Resonant atoms and molecules on the maple-leaf lattice at filling 1

Each site of the infinite maple-leaf lattice (the 3.3.3.3.6 tiling, whose bonds form disjoint hexagons, disjoint triangles and dimers) holds any number of atoms a and molecules b, with n = n_a + 2n_b. A site has 2 hexagon bonds, 2 triangle bonds and 1 dimer bond.
H = −Σ_hexagon K_ij − ¼ Σ_triangle K_ij − Σ_dimer K_ij + Σ u_i, with K_ij = a_i†a_j + ½b_i†b_j + h.c. and u = 10n(n − 1) − 10n_b − 5(b†a² + h.c.).
Bound e, the lowest energy per site at mean density ⟨n⟩ = 1.

Bounds and percentage ranges are rounded outwards (lower ends down, upper ends up). Gaps and other percentages come from the printed numbers.

Anderson's bound writes H as a sum of overlapping cluster Hamiltonians h, each at least its lowest level. A chemical potential handles the density: replacing u by v = u − n shifts e by −1. Each h conserves N = Σ n, so small N can be diagonalized (levels at or near the minimum are rounded down, to certified floors). For the tail of large N, h is bounded by a sum of one-site floors, since ±K_ij ≤ n_i + n_j, and b†a² + h.c. ≤ 4n_b + ¼n_a(n_a − 1) gives u ≥ −(95/4)n + (35/4)n².
A hexagon bond has h = −K₁₂ + (2/7)(v₁ + v₂). On |b, 0⟩, |a, a⟩, |a², 0⟩ (symmetrized) it is [25/14, 0, −(10/7)√2; 0, −4/7, −2; −(10/7)√2, −2, 36/7]. For N = 0…6 the lowest levels are 0, −1.286, −1.3434, 0.133, 2.282, 10.671, 20.733. For whole n the floor is 2.5n² − (113/14)n ≥ 9n − 201/7 on each end, so h ≥ 9N − 402/7, which is at least 5.5714 from N = 7 on.
A triangle bond has 1/4 times the h of a hexagon bond.
A dimer bond has the same h as a hexagon bond.
So e ≥ 1 − 1.3434 − 0.3359 + 1/2 × (−1.3434) ≥ −1.351.

Trial states bound e from above. The best Gutzwiller product of one-site states that was found has probabilities P(0), P(1), … ≈ 0.120, 0.761, 0.118, 0.001, <0.001, … with |⟨a⟩| = 0.62 and |⟨b⟩| = 0.10. From its unrounded amplitudes, on-site energy 1.01 and hopping −1.383 give e ≤ −0.373. Products of clusters of 2 sites, holding 1/3 of the hexagon bonds and 1/3 of the dimer bonds, give −0.415. Those of 3 sites, holding 5/12 of the hexagon bonds, 1/4 of the triangle bonds and 1/2 of the dimer bonds, give −0.435. Those of 4 sites, holding 1/2 of the hexagon bonds, 1/3 of the triangle bonds and 1/2 of the dimer bonds, give −0.444.

In the table, a cluster's bonds first have equal weights within a class, each with its share of its ends. Then each u, n and bond gets its own weight. The chemical potential is optimized for every entry. Sectors up to the listed N (lower for a row's smaller clusters) are certified one by one, on symmetric states, which hold the lowest level by Perron–Frobenius. Gaps from the reweighted bounds to −0.444 are relative to T = 1.41, the size of the hopping energy in the cluster product.
clusters | sites | N ≤ | states in the largest sector | e ≥ (equal) | e ≥ (reweighted) | gap | seconds
bonds | 2, 2, 2 | 18 | 195 | −1.351 | −1.351 | 64% | 0.5
pairs of adjacent bonds of one class + dimer bonds | 3, 3, 2 | 11 | 458 | −1.137 | −1.129 | 49% | 0.5
triangles | 3, 3 | 11 | 882 | −1.049 | −1.018 | 41% | 0.5
two triangles on one bond | 4, 4 | 14 | 14520 | −0.928 | −0.892 | 32% | 4

Once averaged over the lattice's symmetries, a state has the same ⟨n⟩, ⟨u⟩ and ⟨K⟩ throughout each class, and reweighting exploits that. The optimum of the equally weighted two triangles on one bond has these uncertified averages:
part | averages | its best share of the class's u or K
α: 2 sites of degree 3 | ⟨n⟩ = 1.00, ⟨u⟩ = 0.88 | 0.69
β: 2 sites of degree 2 | ⟨n⟩ = 1.00, ⟨u⟩ = 0.79 | 0.30
2 hexagon bonds α–β | ⟨K⟩ = 1.11 | 0.99
1 dimer bond α–α | ⟨K⟩ = 0.89 | 0.99
2 triangle bonds α–β | ⟨K⟩ = 0.73 | 0.98
γ: 1 site of degree 2 | ⟨n⟩ = 1.00, ⟨u⟩ = 0.96 | 0.01
δ: 1 site of degree 3 | ⟨n⟩ = 1.00, ⟨u⟩ = 0.85 | <0.01
ε: 1 site of degree 3 | ⟨n⟩ = 1.00, ⟨u⟩ = 0.78 | <0.01
ζ: 1 site of degree 2 | ⟨n⟩ = 1.00, ⟨u⟩ = 0.44 | <0.01
1 hexagon bond γ–δ | ⟨K⟩ = 1.11 | 0.01
1 dimer bond γ–ε | ⟨K⟩ = 1.03 | 0.01
1 triangle bond δ–ε | ⟨K⟩ = 0.86 | <0.01
1 triangle bond δ–ζ | ⟨K⟩ = 0.67 | 0.01
1 triangle bond ε–ζ | ⟨K⟩ = 0.71 | 0.01
After reweighting, ⟨u⟩ = 0.53 to 0.86 on sites, ⟨K⟩ = 1.08 on hexagon bonds, ⟨K⟩ = 0.94 on dimer bonds and ⟨K⟩ = 0.82 on triangle bonds. Leaving the weights of n, of u or of the bonds unoptimized gives −0.916, −0.924 or −0.924. With all weights free, also making equivalent sites agree on every P(n) up to n = 4 gives −0.882. Thus −0.882 ≤ e ≤ −0.444, and the Gutzwiller bound is too high by 5.0% to 37% of T.

With the hopping scaled by s, using reweighted triangles:
s | e ≥ | Gutzwiller e ≤
1/4 | −0.062 | 0.000
1/2 | −0.257 | 0.000
3/4 | −0.584 | −0.088
5/4 | −1.531 | −0.762
3/2 | −2.104 | −1.222
2 | −3.375 | −2.293
As e is concave in s, the true hopping energy at s = 1 is at least (−3.375 + 0.444)/1 = −2.931 and at most (−0.444 + 0.062)/0.75 < −0.509.